Bounds on the magnetization curve of the spin-1/2 Heisenberg antiferromagnet on a 4/9-depleted body-centred cubic lattice, J = (1/4, 1, 1)

Spins 1/2 sit on an infinite body-centred cubic lattice with 4/9 of its sites removed. Its 3D cell has five sites (A1, A2, B1, B2, C), and B1(1,0,0) is B1 shifted by (1,0,0) cells. Each cell's nine bonds form three symmetry classes:
class 1, J₁ = 1/4: A1–B1, A1–B1(1,0,0), A1–B1(0,−1,0), A2–B2, A2–B2(−1,0,0), A2–B2(0,1,0) (making sheets)
class 2, J₂ = 1: A1–C(0,0,−1), A2–C (making three-site paths)
class 3, J₃ = 1: A1–A2 (making dimers)
H = Σ J Sᵢ·Sⱼ − h Σ Sᶻᵢ counts each bond once, with ħ = 1. Bound the ground-state energy per site e at every h ≥ 0, and the field h* at which all spins become polarized.

Decimal bounds and ranges are rounded outwards (lower ends down, upper ends up). Gaps come from the rounded bounds.

Let c₁, c₂, c₃ be the mean of ⟨S·S⟩ over each class, and m that of ⟨Sᶻ⟩, which by site letter is m = (2/5)m(A) + (2/5)m(B) + (1/5)m(C). Then e = (3/10)c₁ + (2/5)c₂ + (1/5)c₃ − hm. A piece with total spin T has Tᶻ ≤ T, so any rising line under its levels, plotted against T, is an operator inequality in Tᶻ. Averaged over the piece's symmetry copies, it holds for these means in any state. S₁, S₂, … are a piece's spins as listed, and a sum of spins shares its letter with its quantum number.

The bond A1–B1 has levels −3/4, 1/4 at T = 0, 1, so c₁ ≥ max[−3/4, m(A) + m(B) − 3/4].
The bond A1–C(0,0,−1) likewise gives c₂ ≥ max[−3/4, m(A) + m(C) − 3/4].
The bond A1–A2 likewise gives c₃ ≥ max[−3/4, 2m(A) − 3/4].
(a) On the three-arm star {A1, A2, B1, C(0,0,−1)}, K = S₂+S₃+S₄ and T = S₁+K give S₁·K = (1/2)T(T+1) − (1/2)K(K+1) − 3/8. Its lowest level for each T is −3/4, −5/4, 3/4 at T = 0, 1, 2, and Tᶻ averages to 2m(A) + m(B) + m(C). So
  c₁ + c₂ + c₃ ≥ max[−5/4, 4m(A) + 2m(B) + 2m(C) − 13/4].
(b) The three-arm star {A1, B1, B1(1,0,0), B1(0,−1,0)} has the levels of (a), and Tᶻ averages to m(A) + 3m(B). So
  3c₁ ≥ max[−5/4, 2m(A) + 6m(B) − 13/4].
(c) On the two-arm star {C, A2, A1(0,0,1)}, K = S₂+S₃ and T = S₁+K give S₁·K = (1/2)T(T+1) − (1/2)K(K+1) − 3/8. Its lowest level for each T is −1, 1/2 at T = 1/2, 3/2, and Tᶻ averages to 2m(A) + m(C). So
  2c₂ ≥ max[−1, 3m(A) + (3/2)m(C) − 7/4].

Minimizing e under these, with c₁ ≤ 1/4, c₂ ≤ 1/4, c₃ ≤ 1/4, |m(A)| ≤ 1/2, |m(B)| ≤ 1/2 and |m(C)| ≤ 1/2, gives a broken line:
h | optimal c₁, c₂, c₃ | optimal m(A), m(B), m(C) | e ≥
0 to 2/5 | −5/12, −1/2, −1/3 | 0, 1/3, 1/4 | −47/120 − (11/60)h
2/5 to 3/5 | −1/4, −1/2, −1/2 | 1/8, 3/8, 1/8 | −3/8 − (9/40)h
3/5 to 7/5 | −1/16, −1/2, −11/16 | 1/32, 1/2, 7/32 | −57/160 − (41/160)h
7/5 to 2 | −1/12, −5/12, −3/4 | 0, 1/2, 1/3 | −41/120 − (4/15)h
2 to 5/2 | −1/12, −1/4, −3/4 | 0, 1/2, 1/2 | −11/40 − (3/10)h
above 5/2 | 1/4, 1/4, 1/4 | 1/2, 1/2, 1/2 | 9/40 − (1/2)h
As e is concave in h, and its slope is at least −1/2, only the corners need proof, each by a positive combination of the inequalities. For example:
  h = 0: e = (1/5)(c₁ + c₂ + c₃) + (1/10)c₁ + (1/5)c₂ ≥ −1/4 − 1/24 − 1/10 = −47/120
  h = 7/5: e = (1/5)(−m(B)) + (7/25)(c₂ − m(A) − m(C)) + (2/25)(c₃ − 2m(A)) + (3/25)(c₁ + c₂ + c₃) + (3/50)(3c₁ − 2m(A) − 6m(B)) ≥ −1/10 − 21/100 − 3/50 − 3/20 − 39/200 = −143/200
  h = 5/2: e = (2/5)(−m(B)) + (1/10)(−m(C)) + (2/5)(c₂ − m(A) − m(C)) + (1/5)(c₃ − 2m(A)) + (1/10)(3c₁ − 2m(A) − 6m(B)) ≥ −1/5 − 1/20 − 3/10 − 3/20 − 13/40 = −41/40

Trial states give upper bounds. In the cone state the spins have azimuth 0° at A1, 180° at A2, 180° at B1, 0° at B2, 0° at C, advancing by 0°, 0° and 180° per cell along the axes, and one polar angle θ. So e ≤ −(9/40) sin²θ + (9/40) cos²θ − (1/2)h cos θ, which is least at cos θ = (5/9)h, up to 1.
State 1 has each class-3 bond at its lowest level with T = Tᶻ = 0, and the other spins up: c₁ = 0, c₂ = 0, c₃ = −3/4 and m = 3/10, so e ≤ −3/20 − (3/10)h.
State 2 has all spins up: c₁ = 1/4, c₂ = 1/4, c₃ = 1/4 and m = 1/2, so e ≤ 9/40 − (1/2)h.

The pieces are added one at a time below. Gaps are relative to 0.225, the size of the trial energy at h = 0. The last column is what the inequalities allow once e is at most the trial energy, before that is rounded.
h | e ≥ from bonds | with (a) | with (b) | with (c) | e ≤ | gap | m over its saturated value
0 | −0.675 | −0.475 | −0.442 | −0.392 | −0.225 (cone) | 74% | ≤ 0.64
0.5 | −0.725 | −0.525 | −0.515 | −0.488 | −0.300 (state 1) | 84% | ≤ 0.73
1 | −0.775 | −0.642 | −0.625 | −0.613 | −0.450 (state 1) | 72% | 0.11 to 0.77
1.5 | −0.825 | −0.775 | −0.742 | −0.742 | −0.600 (state 1) | 63% | 0.27 to 0.85
2 | −0.925 | −0.925 | −0.875 | −0.875 | −0.775 (state 2) | 44% | 0.38 to 1.00

Above h = 5/2 the lower bound equals the polarized state's energy, so h* ≤ 5/2. The cone is lower than that state up to h = 9/5. Small tilts εu, with u = 5, −5, −1, 1, 4 on A1, A2, B1, B2, C and reversed with each step along the third axis, do better. As Σ(uᵢ − uⱼ)² is 216, 162 and 100 by class, they change a cell's energy by ε²/2 times hΣSᵢuᵢ² − ΣJSᵢSⱼ(uᵢ − uⱼ)² = 34h − 79, which is negative for h < 79/34. So 2.323 ≤ h* ≤ 2.500.